Making a bootstrap see the offset charge of a circuit of four Josephson junctions on three islands

Superconducting islands 1, 2 and 3 and the ground, 0, are joined by the junctions 1–0, 1–3 (area 0.5), 2–3 (area 2, two pairs at a time) and 3–0 (area 2). A junction of the default area, 1, has capacitance C and Josephson energy 1, in units of e²/2C. A further capacitance C joins 2–0. H = 4(n − g)ᵀc⁻¹(n − g) + V, where c is the capacitance matrix in units of C, nⱼ = −i ∂/∂φⱼ counts Cooper pairs, with no cut-off, the offset charges are g = (0.3, 0.75, 0.5), and
  V = −cos φ₁ − 2 cos φ₃ − 0.5 cos(φ₁ − φ₃) − 2 cos(2φ₂ − 2φ₃).
Bound the ground energy E₀.

Bounds, including those on the charging energy, ε and the shift, are rounded outwards (lower ones down, upper ones up). Gaps and percentages come from the printed numbers.

Here c = [1.5, 0, −0.5; 0, 3, −2; −0.5, −2, 4.5], so the charging energy at g = 0 is (76n₁² + 16n₁n₂ + 24n₁n₃ + 52n₂² + 48n₂n₃ + 36n₃²)/27. With the offsets it is (7600n₁² + 1600n₁n₂ + 2400n₁n₃ + 5200n₂² + 4800n₂n₃ + 3600n₃² − 6960n₁ − 10680n₂ − 7920n₃ + 7029)/2700. With uⱼ = exp(iφⱼ), n − g has the same commutators as n, so squares alone can't prove more than the ground energy at g = 0. But charges are integers, which makes each of these products P nonnegative:
  n₁(n₁ − 1), n₂(n₂ − 1), n₃(n₃ − 1), (n₁ + n₂ − 1)(n₁ + n₂ − 2), (n₁ + n₃)(n₁ + n₃ − 1), (n₂ + n₃ − 1)(n₂ + n₃ − 2), (n₁ − n₃)(n₁ − n₃ + 1), (n₁ − n₂)(n₁ − n₂ + 1), (n₂ − n₃)(n₂ − n₃ − 1), (n₁ + n₂ + n₃ − 1)(n₁ + n₂ + n₃ − 2)

Subtracting
  0.9n₁(n₁ − 1)
leaves the charging energy (5170n₁² + 1600n₁n₂ + 2400n₁n₃ + 5200n₂² + 4800n₂n₃ + 3600n₃² − 4530n₁ − 10680n₂ − 7920n₃ + 7029)/2700, which is at least 0.1706 for all real n. Its offset can only raise the energy, so E₀ ≥ 0.1706 + min ε, where ε is the local energy of any exp F under (517n₁² + 160n₁n₂ + 240n₁n₃ + 520n₂² + 480n₂n₃ + 360n₃²)/270 + V. Take
  F = 0.36 cos φ₁ + 0.63 cos φ₃ + 0.17 cos(φ₁ − φ₃) + 0.25 cos(2φ₂ − 2φ₃)
  ∂₁F = −0.36 sin φ₁ − 0.17 sin(φ₁ − φ₃)
  ∂₂F = −0.5 sin(2φ₂ − 2φ₃)
  ∂₃F = −0.63 sin φ₃ + 0.17 sin(φ₁ − φ₃) + 0.5 sin(2φ₂ − 2φ₃)
  ε = (−3282965 − 2191680 cos φ₁ − 6749928 cos φ₃ + 670032 cos 2φ₁ + 544320 cos(φ₁ + φ₃) − 1078520 cos(φ₁ − φ₃) + 1428840 cos 2φ₃ + 485928 cos(2φ₁ − φ₃) + 514080 cos(φ₁ − 2φ₃) − 756000 cos(2φ₂ − φ₃) + 184093 cos(2φ₁ − 2φ₃) − 136000 cos(φ₁ − 2φ₂ + φ₃) − 2800000 cos(2φ₂ − 2φ₃) − 144000 cos(φ₁ + 2φ₂ − 2φ₃) + 144000 cos(φ₁ − 2φ₂ + 2φ₃) + 756000 cos(2φ₂ − 3φ₃) + 136000 cos(φ₁ + 2φ₂ − 3φ₃) + 1000000 cos(4φ₂ − 4φ₃))/5400000
A sum of squares proves ε ≥ −2.4, so E₀ ≥ −2.2294. On the charge states (0, 1, −1), (0, 1, 0), (0, 1, 1), (1, 1, −1), (1, 1, 0), (1, 1, 1),
  H = [8269/2700, −1, 0, −0.5, 0, 0; −1, 1549/2700, −1, −0.25, −0.5, 0; 0, −1, 2029/2700, 0, −0.25, −0.5; −0.5, −0.25, 0, 901/300, −1, 0; 0, −0.5, −0.25, −1, 421/300, −1; 0, 0, −0.5, 0, −1, 2.47],
and the vector (0.29, 1, 0.8, 0.24, 0.55, 0.29) gives E₀ ≤ −0.84.

Level L imposes ⟨O†O⟩ ≥ 0 on products of up to L of V's exponentials, or up to L − 1 and one charge, and ⟨O†PO⟩ ≥ 0 on products of up to L − 1. The duals are checked exactly. The gap is the distance to the best upper bound, relative to the shift E₀(g) − E₀(0) ≈ 0.205.

L | free moments | lower bound without P | with P | gap | seconds
1 | 38 | −2.11 | −2.05 | 3.2 | 0.08
2 | 340 | −1.6336 | −1.4610 | 0.31 | 13

A trial state with all |nⱼ| ≤ 9 gives E₀ ≤ −1.397. At g = 0, the last bound without P and a similar trial state put E₀(0) in [−1.6336, −1.6023], so the shift lies in [0.1413, 0.2366]. At level 2 the heaviest term with P is about 1.3 O†PO, with P = n₁(n₁ − 1) and O ≈ 1 − 0.1u₁ − 0.1u₃ + 0.1u₃⁻¹ − 0.1u₁⁻¹ − 0.1u₁u₃⁻¹, rounded to tenths and without any smaller terms.

kept at level 2 (selected cases) | lower bound | part of the full gain
no P | −1.6336 | 0%
only ⟨P⟩ ≥ 0 | −1.5873 | 26.8%
only single islands' P | −1.4653 | 97.5%
only P = n₁(n₁ − 1) | −1.5071 | 73.3%
only P = n₂(n₂ − 1) | −1.5919 | 24.2%
only P = n₃(n₃ − 1) | −1.6314 | 1.3%
only P = (n₁ + n₂ − 1)(n₁ + n₂ − 2) | −1.6336 | 0%
only P = (n₁ + n₃)(n₁ + n₃ − 1) | −1.6336 | 0%
only P = (n₂ + n₃ − 1)(n₂ + n₃ − 2) | −1.6318 | 1.0%
only P = (n₁ + n₂ + n₃ − 1)(n₁ + n₂ + n₃ − 2) | −1.6264 | 4.2%
everything | −1.4610 | 100%

The last optimum without P has ⟨n⟩ = g, and its least ⟨P⟩ is ⟨n₁(n₁ − 1)⟩ = −0.10, which no integer charge allows.

As the first offset varies, with the products P shifted to follow it:

g₁ | E₀, from level 2 and a trial state
0 | [−1.589, −1.528]
0.2 | [−1.530, −1.463]
0.4 | [−1.393, −1.335]
0.6 | [−1.395, −1.338]
0.8 | [−1.533, −1.466]